Weighted clusters for the spin-1/2 XXZ model on a bond-depleted simple cubic lattice, J = (1, −0.2, 0.8, −1), Δ = 0.5

Spins 1/2 sit on an infinite simple cubic lattice with 1/5 of its bonds removed. Its 3D cell has five sites (A, B1, B2, C1, C2), and C2(−1,0,0) is C2 shifted by (−1,0,0) cells. Each cell's twelve bonds form four symmetry classes:
class 1, J₁ = 1: B1–C2, B1–C2(−1,0,0), B2–C1, B2–C1(1,0,0) (making chains)
class 2, J₂ = −0.2: C1–C2, C1–C2(−1,0,0) (making chains)
class 3, J₃ = 0.8: A–B1(0,−1,0), A–B1(1,−1,0), A–B2(0,1,1), A–B2(−1,1,1) (making one-dimensional strands)
class 4, J₄ = −1: A–B1, A–B2(0,0,1) (making three-site paths)
H = Σ J (SˣᵢSˣⱼ + SʸᵢSʸⱼ + Δ SᶻᵢSᶻⱼ) counts each bond once, with Δ = 0.5 and ħ = 1. Bound the ground-state energy per site, e.

Bounds are rounded outwards (lower ones down, upper ones up). Unless stated otherwise, gaps and percentages come from the printed numbers.

Let t₁, t₂, t₃, t₄ be the means of ⟨SˣSˣ + SʸSʸ⟩ over each class and z₁, z₂, z₃, z₄ those of ⟨SᶻSᶻ⟩ over each class. Then e = 0.8 t₁ − 0.08 t₂ + 0.64 t₃ − 0.4 t₄ + 0.4 z₁ − 0.04 z₂ + 0.32 z₃ − 0.2 z₄. One bond splits by its total Sᶻ, with levels −0.625, 0.375, 0.125 in class 1; −0.075, 0.125, −0.025 in class 2; −0.5, 0.3, 0.1 in class 3; −0.375, 0.625, −0.125 in class 4. Term by term, e ≥ −(4/5) × 0.625 − (2/5) × 0.075 − (4/5) × 0.5 − (2/5) × 0.375 = −1.0800.

Any state bounds e from above. These repeat a unit along the given cell vectors, perhaps with commuting or disjoint gates on top, so that interval arithmetic can evaluate them on the infinite lattice.
optimized unit | repeated by | e ≤
ten unentangled spins | (1,0,0) (1,−2,0) (0,0,1) | −0.48 + 10⁻⁶
ten spins with 24 commuting gates exp(−iθSᶻSᶻ), one a bond, in local axes | (1,0,0) (1,−2,0) (0,0,1) | −0.5400
two 10-site clusters | (2,0,0) (1,0,1) (0,2,0) | −0.5262
two 10-site clusters joined by five 4-site gates | (2,0,0) (1,0,1) (0,2,0) | −0.5420

For Anderson's cluster bound, spread one cell's total couplings, 4 for t₁, −0.4 for t₂, 3.2 for t₃, −2 for t₄, 2 for z₁, −0.2 for z₂, 1.6 for z₃ and −1 for z₄, over the matching terms in a cluster, to make an operator W. Averaged over its symmetry copies, ⟨W⟩ = 5e in the ground state, so e ≥ λ/5 for its lowest eigenvalue λ. The weights can be tuned, and other terms added with weights that cancel over equivalent places, since neither changes that average. These are five of 38 clusters tried with tuned weights, each the best trade-off of bound and simplicity in its size range, except IV, picked as a weaker contrast:
I, a class-1 bond with six of its seven neighbours: B1, C2, A(0,1,0), B1(1,0,0), C1, C2(−1,0,0), A, A(−1,1,0)
II, B1 with its five neighbours and four further sites: B1, A, A(0,1,0), A(−1,1,0), B2(−1,2,1), C2, C2(−1,0,0), C1, B1(1,0,0), B1(−1,0,0)
III, B1 with its five neighbours and six further sites: B1, A, A(0,1,0), A(−1,1,0), B2(−1,2,1), C2, C2(−1,0,0), C1, B1(1,0,0), B1(−1,0,0), B2(0,1,1), B2(−1,1,1)
IV, a class-3 square with six of its 14 neighbours and two further sites: A, B1(0,−1,0), A(−1,0,0), B2(−1,1,1), A(0,−1,0), A(−1,1,0), C2(0,−1,0), C1(0,1,1), C2(−1,−1,0), C1(−1,1,1), C1(0,−1,0), C2(−1,1,1)
V, B1 with its five neighbours and eight further sites: B1, A, A(0,1,0), A(−1,1,0), B2(−1,2,1), C2, C2(−1,0,0), C1, B1(1,0,0), B1(−1,0,0), B2(0,1,1), B2(−1,1,1), B1(0,−1,0), B1(1,−1,0)

The table has certified lower bounds on e, with the number of free weights in brackets. The gap is from a row's best bound to the best trial state's energy, relative to that energy's magnitude, 0.5420.
cluster | sites | bonds by class | equal weights | tuned weights | added pair terms | gap | seconds
I | 8 | 3+2+3+1 | −0.6204 | −0.5936 (10) | −0.5920 (20) | 9.2% | 0.4
II | 10 | 4+2+6+1 | −0.6282 | −0.5852 (6) | none free | 8.0% | 0.4
III | 12 | 4+2+8+3 | −0.6246 | −0.5795 (10) | −0.5782 (16) | 6.7% | 2
IV | 12 | 4+4+4+2 | −0.5882 | none free | none free | 8.5% | 0.3
V | 14 | 4+2+10+3 | −0.6187 | −0.5741 (12) | −0.5695 (30) | 5.1% | 12
On V, tuned weights close 58% of the gap from −0.6187 and added pair terms 6.0%. The 10 sites of II beat the 12 of IV by 0.003.

Number the sites of III from 1 to 12. Each row's terms share its weight evenly.
for | terms | equal weight | mean in a ground state of that W | tuned weight
t₁ | 1–6, 1–7 | 2 | −0.264 | 3.5
t₁ | 6–9, 7–10 | 2 | −0.396 | 0.5
t₂ | 6–8, 7–8 | −0.4 | 0.197 | −0.4
t₃ | 1–3, 1–4 | 0.8 | −0.248 | 3
t₃ | 2–11, 2–12 | 0.8 | −0.327 | 0.1
t₃ | 3–5, 4–5 | 0.8 | −0.312 | 0.2
t₃ | 3–9, 4–10 | 0.8 | −0.238 | −0.1
t₄ | 1–2 | −2/3 | 0.218 | −1.9
t₄ | 3–11, 4–12 | −4/3 | 0.275 | −0.1
z₁ | 1–6, 1–7 | 1 | −0.078 | 1.5
z₁ | 6–9, 7–10 | 1 | −0.162 | 0.5
z₂ | 6–8, 7–8 | −0.2 | −0.007 | −0.2
z₃ | 1–3, 1–4 | 0.4 | −0.045 | 0.3
z₃ | 2–11, 2–12 | 0.4 | −0.094 | 0.5
z₃ | 3–5, 4–5 | 0.4 | −0.086 | 0.3
z₃ | 3–9, 4–10 | 0.4 | −0.056 | 0.5
z₄ | 1–2 | −1/3 | −0.015 | −1.2
z₄ | 3–11, 4–12 | −2/3 | −0.048 | 0.2
Equal weights let t₁ be −0.396 on 6–9 but −0.264 on the equivalent 1–6. Tuning gives these two terms the weights 0.25 and 1.8, and both means become −0.302 in a mixture of the tuned W's lowest states. For total Sᶻ = 0, 1, 2, 3, 4, W's lowest levels are −2.8987, −2.8910, −2.8415, −2.6779, −2.2925, and no other sector goes below the least of them. With these rounded weights, interval Cholesky factorization proves W ≥ −2.8988, so e ≥ −0.5798. The table's −0.5795 comes from a separate certificate, with the weights tuned to seven decimals.

That optimum still tells apart operators that the lattice makes equivalent. Added terms equalize the sets (a) and (b) in turn, each the best of up to four tried, using two of the six further free weights.
set | added terms | mean just before its turn | weight
(a) | SˣSˣ + SʸSʸ on 1–11, 1–12 | −0.210 | 0.4
(a) | SˣSˣ + SʸSʸ on 9–11, 10–12 | −0.257 | −0.4
(b) | Sᶻ₁Sᶻ₁₁, Sᶻ₁Sᶻ₁₂ | −0.007 | −0.2
(b) | Sᶻ₉Sᶻ₁₁, Sᶻ₁₀Sᶻ₁₂ | 0.003 | 0.2
The 18 earlier weights are now 3.5, 0.5, −0.4, 2.8, −0.1, 0.2, 0.3, −1.4, −0.6, 1.5, 0.5, −0.2, 0.8, 0.3, 0.4, 0.1, −0.6, −0.4. With this rounding, W ≥ −2.8919, so e ≥ −0.5784, a gain of 0.0014. With unrounded weights, the two steps bring 87% and 13% of the gain. The table's −0.5782 comes from a separate certificate, with all 16 free weights tuned to seven decimals.

The best lower bound is the table's entry for V with added pair terms, whose certificate isn't printed. So −0.5695 ≤ e ≤ −0.5420, which is 0.0620 to 0.0895 below the unentangled state's −0.48. Quantum Monte Carlo on 1280 sites at temperature 1/40 gives an uncertified −0.5469 ± 0.0002, 82% of the way from the lower bound to the upper.
uncertified mean | optimum of cluster V | best trial state | difference × coefficient in e
t₁ | −0.3039 | −0.2952 | 0.0070
t₂ | 0.2422 | 0.2113 | 0.0025
t₃ | −0.2668 | −0.2573 | 0.0061
t₄ | 0.2438 | 0.2166 | 0.0109
z₁ | −0.0745 | −0.0675 | 0.0028
z₂ | −0.0123 | −0.0014 | −0.0004
z₃ | −0.0410 | −0.0356 | 0.0017
z₄ | −0.0191 | −0.0036 | −0.0031
The last column adds up to 0.0275, which is cluster V's gap.

Retuning cluster III, without added terms, at other values of Δ gives these bounds, beside some of its uncertified means:
Δ | e ≥ | z₁ | z₂ | z₃ | z₄
−0.1 | −0.5442 | −0.05 | −0.03 | −0.03 | −0.06
0.1 | −0.5527 | −0.06 | −0.03 | −0.04 | −0.04
0.3 | −0.5644 | −0.07 | −0.02 | −0.04 | −0.03
0.7 | −0.5987 | −0.08 | −0.01 | −0.06 | 0.01
0.9 | −0.6238 | −0.10 | 0.01 | −0.08 | 0.04
1.3 | −0.7314 | −0.20 | 0.18 | −0.19 | 0.17
Used as a trial state at another Δ, the original ground state has energy e + (0.8 z₁ − 0.08 z₂ + 0.64 z₃ − 0.4 z₄)(Δ − 0.5), which can't be below that row's bound. Since e ≤ −0.5420, Δ = 0.9 gives 0.8 z₁ − 0.08 z₂ + 0.64 z₃ − 0.4 z₄ ≥ (−0.6238 + 0.5420)/0.4 ≥ −0.205 and Δ = −0.1 gives 0.8 z₁ − 0.08 z₂ + 0.64 z₃ − 0.4 z₄ ≤ (−0.5442 + 0.5420)/(−0.6) ≤ 0.004.